Bounds on the width of the lowest band of a planar rotor in the potential 2 cos φ + 2 cos 3φ

A planar rotor has H = (n − g)² + V in units of its rotational constant, with V = 2 cos φ + 2 cos 3φ and n = −i d/dφ on functions of period 2π. A flux of g quanta threads its ring. V has a local minimum of −4.00 at φ = π; local minima of −1.09 at φ ≈ ±1.15; local maxima of 1.09 at φ ≈ ±1.99; a local maximum of 4.00 at φ = 0. Bound the width of the lowest band, Δ, which is the ground energy at g = ½ minus that at g = 0.

Bounds, including derived ones, are rounded outwards (lower ones down, upper ones up). The relative width of Δ's interval comes from the printed numbers.

Gauging g away makes ψ periodic at g = 0 and antiperiodic at g = ½. Let E₀ be the lowest periodic level, and E₊ and E₋ the lowest even and odd antiperiodic ones, so that Δ = min(E₊, E₋) − E₀. In z = cos φ, V = 8z³ − 4z. Each of these states has the sign of a known function G, so μₜ = ∫zᵗ Gψ dφ are moments of a positive measure (Handy and Bessis). Write (H − E)Gh = GR, with primes for d/dz. Then ∫GRψ = 0 for h = zᵗ is their recursion, and their Hankel minors are nonnegative.
For E₀, with G = 1 and μ₀ = 1:
  R = (z² − 1)h″ + zh′ + (8z³ − 4z − E)h
  8μₜ₊₃ − 4μₜ₊₁ + [t² − E]μₜ − t(t − 1)μₜ₋₂ = 0
  μ₃ = 0.125E + 0.5μ₁
  μ₄ = −0.125μ₁ + 0.125Eμ₁ + 0.5μ₂
  μ₅ = (4 + E + 4μ₁ − 8μ₂ + 2Eμ₂)/16
  μ₂μ₄ − μ₃² = (−E² − 8Eμ₁ − 16μ₁² − 8μ₁μ₂ + 8Eμ₁μ₂ + 32μ₂²)/64 ≥ 0
For E₊, with G = cos(φ/2) and μ₀ = 1:
  R = (z² − 1)h″ + (2z − 1)h′ + (8z³ − 4z + 0.25 − E)h
  8μₜ₊₃ − 4μₜ₊₁ + [0.25(2t + 1)² − E]μₜ − tμₜ₋₁ − t(t − 1)μₜ₋₂ = 0
  μ₃ = (−1 + 4E + 16μ₁)/32
  μ₄ = (4 − 9μ₁ + 4Eμ₁ + 16μ₂)/32
  μ₅ = (15 + 4E + 32μ₁ − 50μ₂ + 8Eμ₂)/64
  μ₂μ₄ − μ₃² = (−1 + 8E − 16E² + 32μ₁ − 128Eμ₁ + 128μ₂ − 256μ₁² − 288μ₁μ₂ + 128Eμ₁μ₂ + 512μ₂²)/1024 ≥ 0
For E₋, with G = sin(φ/2) and μ₀ = 1:
  R = (z² − 1)h″ + (2z + 1)h′ + (8z³ − 4z + 0.25 − E)h
  8μₜ₊₃ − 4μₜ₊₁ + [0.25(2t + 1)² − E]μₜ + tμₜ₋₁ − t(t − 1)μₜ₋₂ = 0
  μ₃ = (−1 + 4E + 16μ₁)/32
  μ₄ = (−4 − 9μ₁ + 4Eμ₁ + 16μ₂)/32
  μ₅ = (15 + 4E − 50μ₂ + 8Eμ₂)/64
  μ₂μ₄ − μ₃² = (−1 + 8E − 16E² + 32μ₁ − 128Eμ₁ − 128μ₂ − 256μ₁² − 288μ₁μ₂ + 128Eμ₁μ₂ + 512μ₂²)/1024 ≥ 0

An h with R > 0 contradicts this, and so excludes E. For G = 1 and E = −1.3,
  h = z⁵ − z⁴ − 0.8z² + 1.6z − 0.4
  h′ = 5z⁴ − 4z³ − 1.6z + 1.6
  h″ = 20z³ − 12z² − 1.6
  R = 8z⁸ − 8z⁷ − 4z⁶ + 23.9z⁵ − 4.5z⁴ − 20z³ + 1.36z² + 5.28z + 1.08
R is positive for −1 < z < 1, with minimum 0.057 at z ≈ −0.325. Here h changes sign at z ≈ 0.298. Kept only where h < 0, so that hR < 0, the test function is a trial state of energy below E, so E₀ < −1.3.
For G = sin(φ/2) and E = −1.6,
  h = −z⁵ + z⁴ − z³ + z² − 0.6z + 2.17
  h′ = −5z⁴ + 4z³ − 3z² + 2z − 0.6
  h″ = −20z³ + 12z² − 6z + 2
  R = −8z⁸ + 8z⁷ − 4z⁶ − 27.85z⁵ + 16.05z⁴ + 23.51z³ − 4.75z² − 2.99z + 1.4145
R is positive for −1 < z < 1, with minimum 0.037 at z ≈ −0.666. As h > 0 too, the local energy E + R/h exceeds E, and E₋ > −1.6 (Barta).
The table has the best bounds found as more moments are used, each with an exactly checked h. Diagonalization guides the search for E.

moments up to | E₀ | E₊ | E₋ | Δ | seconds
z⁴ | [−3.54, 1.34] | [−2.37, 2.30] | [−3.35, 1.27] | ≤ 4.81 | 0.09
z⁶ | [−2.10, 0.01] | [0.04, 1.26] | [−1.94, −0.74] | ≤ 1.36 | 0.08
z⁸ | [−1.63, −1.35] | [0.58, 0.78] | [−1.57, −1.41] | ≤ 0.22 | 0.09
z¹⁰ | [−1.501, −1.477] | [0.7030, 0.7103] | [−1.493, −1.480] | ≤ 0.021 | 0.1
z¹² | [−1.4897, −1.4879] | [0.7060, 0.70714] | [−1.48679, −1.48608] | [0.00111, 0.00362] | 0.1
z¹⁶ | [−1.4888062, −1.4888034] | [0.70664098, 0.70664151] | [−1.4864164, −1.4864152] | [0.002387, 0.002391] | 0.2
z²⁰ | [−1.48880481, −1.48880480] | [0.70664124, 0.70664125] | [−1.48641576, −1.48641575] | [0.00238904, 0.00238906] | 0.3

The last interval for Δ has a width of 8.4×10⁻⁶ times its midpoint. At g = ½ the ground state is odd about φ = 0 in this gauge, and the first excitation energy lies in [2.19305699, 2.19305701].

The same method gives Δ as the moment of inertia is scaled, with V and the unit of energy kept.

factor | Δ
0.5 | [0.05016934, 0.05016968]
1 | [0.00238904, 0.00238906]
2 | [0.000020063, 0.000020078]
3 | [0.00000044959, 0.00000044989]